Seven strictly correlated electrons in a dome-shaped dot with a dome-shaped core

In the continuous plane, seven electrons have a density ρ that is the sum of a part ∝ (1 − r²/4)³ for r < 2, holding 2, and a part ∝ (1 − r²/100)³ for r < 10, holding 5. Pairs at distance d repel with w = 1/d. V is the least mean repulsion of any plan, a joint distribution of the 7 positions with density ρ.

Bounds on V are rounded outwards (lower ones down, upper ones up), and percentages come from the printed numbers unless stated otherwise.

A first bound uses only ∫r²ρ = 2·0.8 + 5·20 = 101.6. As Σ_{i<j} d² = 7Σ|r_i|² − |Σr_i|², the mean d² of the 21 pairs is at most (1/3)·101.6 ≈ 33.9, and since w is falling and convex in d², V is at least 21 times w at that d²: V ≥ 3.60.

Upper bounds. The mean number N(r) within r is 1, 2, … at r = 0.741, 1.23, 2.33, 3.46, 4.52, 5.76. Cut ρ into 1400 thin annuli of equal weight, deal them into 200 equally likely configurations, optimize each one's angles and rotate it at random. Placing electrons at N(r) = t, 1 + t, 2 + t, … for 0 < t < 1 gives V ≤ 5.3609, the zigzag t, 2 − t, 2 + t, 4 − t, 4 + t, … gives 5.2903, and annealing the deal gives 5.2774 (4 s).

Lower bounds. Suppose w ≥ g = u(r) + u(r′) + Σ_{l≤L} K_l(r, r′) cos lθ at all radii and mutual angles θ, where each kernel K_l is positive semidefinite. Summed over all pairs and self-pairs, its term is a sum of squared multipole moments, which average at least those of ρ (zero for l > 0). So V ≥ 6∫ρu + ½∬ρρK₀ − ½Σ∫ρK_l(r, r). A semidefinite program finds g in 18 radial splines, and interval arithmetic checks it everywhere, lowering it slightly where needed. Gaps to the best plan are relative to its repulsion:
L | unknowns | V ≥ | gap | time | g at r = r′ = 2.9
0 | 171 | 4.4540 | 16% | 5 s | 0.172
1 | 342 | 5.1699 | 2.0% | 7 s | 0.237 + 0.077 cos θ
2 | 513 | 5.2644 | 0.25% | 7 s | 0.270 + 0.123 cos θ + 0.026 cos 2θ
3 | 684 | 5.2713 | 0.12% | 8 s | 0.278 + 0.136 cos θ + 0.035 cos 2θ + 0.006 cos 3θ
4 | 855 | 5.2716 | 0.11% | 8 s | 0.278 + 0.136 cos θ + 0.035 cos 2θ + 0.005 cos 3θ
Terms of g under 0.0005 in size are left out.

So 5.2716 ≤ V ≤ 5.2774. What follows is uncertified. In the best plan, multipole fluctuations account for 16% of the unrounded gap (l = 0), 11% (l = 1), 6% (l = 2), 6% (l = 3) and 4% (l = 4). The rest is any other l, w − g on the plan's pairs, and discretization.

The bound's derivative approximates the Kantorovich potential v = δV/δρ; a trap −v would balance the repulsion. The last three columns are averages over the best plan, for an electron at r and for the count within r:
r | N(r) | ρ | v − v(7.4) | r² × outward force | distance to nearest neighbour | count's variance
0.31 | 0.20 | 0.66 | 2.16 | 0.04 | 1.4 | 0.16
0.55 | 0.60 | 0.57 | 2.03 | 0.18 | 1.4 | 0.24
0.85 | 1.24 | 0.41 | 1.84 | 0.48 | 1.4 | 0.18
1.2 | 1.95 | 0.23 | 1.61 | 0.93 | 1.6 | 0.20
1.7 | 2.54 | 0.072 | 1.31 | 1.53 | 1.8 | 0.25
2.5 | 3.14 | 0.052 | 0.953 | 2.33 | 2.3 | 0.12
3.3 | 3.85 | 0.045 | 0.689 | 3.17 | 3.1 | 0.52
4 | 4.51 | 0.038 | 0.510 | 3.69 | 3.4 | 0.25
4.6 | 5.07 | 0.031 | 0.383 | 4.08 | 3.8 | 0.37
5.4 | 5.74 | 0.023 | 0.245 | 4.49 | 4.6 | 0.21
6.4 | 6.39 | 0.013 | 0.108 | 4.94 | 5.3 | 0.24
7.4 | 6.79 | 0.0059 | 0 | 5.40 | 5.8 | 0.17

How closely the rounded series for g follow w at r = r′ = 2.9 (rounded and not yet lowered, they can slightly exceed it):
θ | w | L = 1 | L = 2 | L = 4
15° | 1.321 | 0.311 | 0.411 | 0.443
30° | 0.666 | 0.304 | 0.390 | 0.413
45° | 0.451 | 0.291 | 0.357 | 0.371
60° | 0.345 | 0.276 | 0.319 | 0.324
75° | 0.283 | 0.257 | 0.279 | 0.279
90° | 0.244 | 0.237 | 0.244 | 0.243
105° | 0.217 | 0.217 | 0.216 | 0.216
120° | 0.199 | 0.199 | 0.196 | 0.198
150° | 0.178 | 0.170 | 0.176 | 0.178
180° | 0.172 | 0.160 | 0.173 | 0.172

Each program's dual is a relaxed pair distribution. In any plan 7 + 2⟨Σ_{i<j} cos lθ⟩ is a mean square, but these distributions need to keep it nonnegative only for l ≤ L:
l | L = 1 | L = 2 | L = 4 | plan
1 | 0.2 | 0.1 | 0.2 | 0.2
2 | −27 | 1.8 | 1.3 | 1.2
3 | 20 | −11 | 4 | 5
4 | 30 | 23 | 16 | 21
5 | −8 | −2.9 | 12 | 2.5
6 | −2.5 | 12 | 5 | 7

Some of the plan's configurations, as radii and angles from the outermost, with their repulsion before rounding:
6.2 at 0°, 5.3 at 116°, 4.7 at 217°, 2.5 at 292°, 1.8 at 51°, 1.3 at 165°, 0.22 at 315°: repulsion 5.21
7.6 at 0°, 5.5 at 126°, 3.0 at 213°, 2.9 at 297°, 2.2 at 42°, 0.97 at 137°, 0.38 at 309°: repulsion 5.22
6.0 at 0°, 5.8 at 94°, 3.6 at 269°, 3.4 at 182°, 1.2 at 351°, 1.1 at 98°, 0.50 at 228°: repulsion 5.34
6.7 at 0°, 4.8 at 93°, 3.9 at 271°, 3.3 at 184°, 1.4 at 1°, 0.89 at 108°, 0.60 at 250°: repulsion 5.33
7.1 at 0°, 4.3 at 93°, 4.3 at 267°, 3.1 at 180°, 1.7 at 0°, 0.71 at 104°, 0.70 at 256°: repulsion 5.31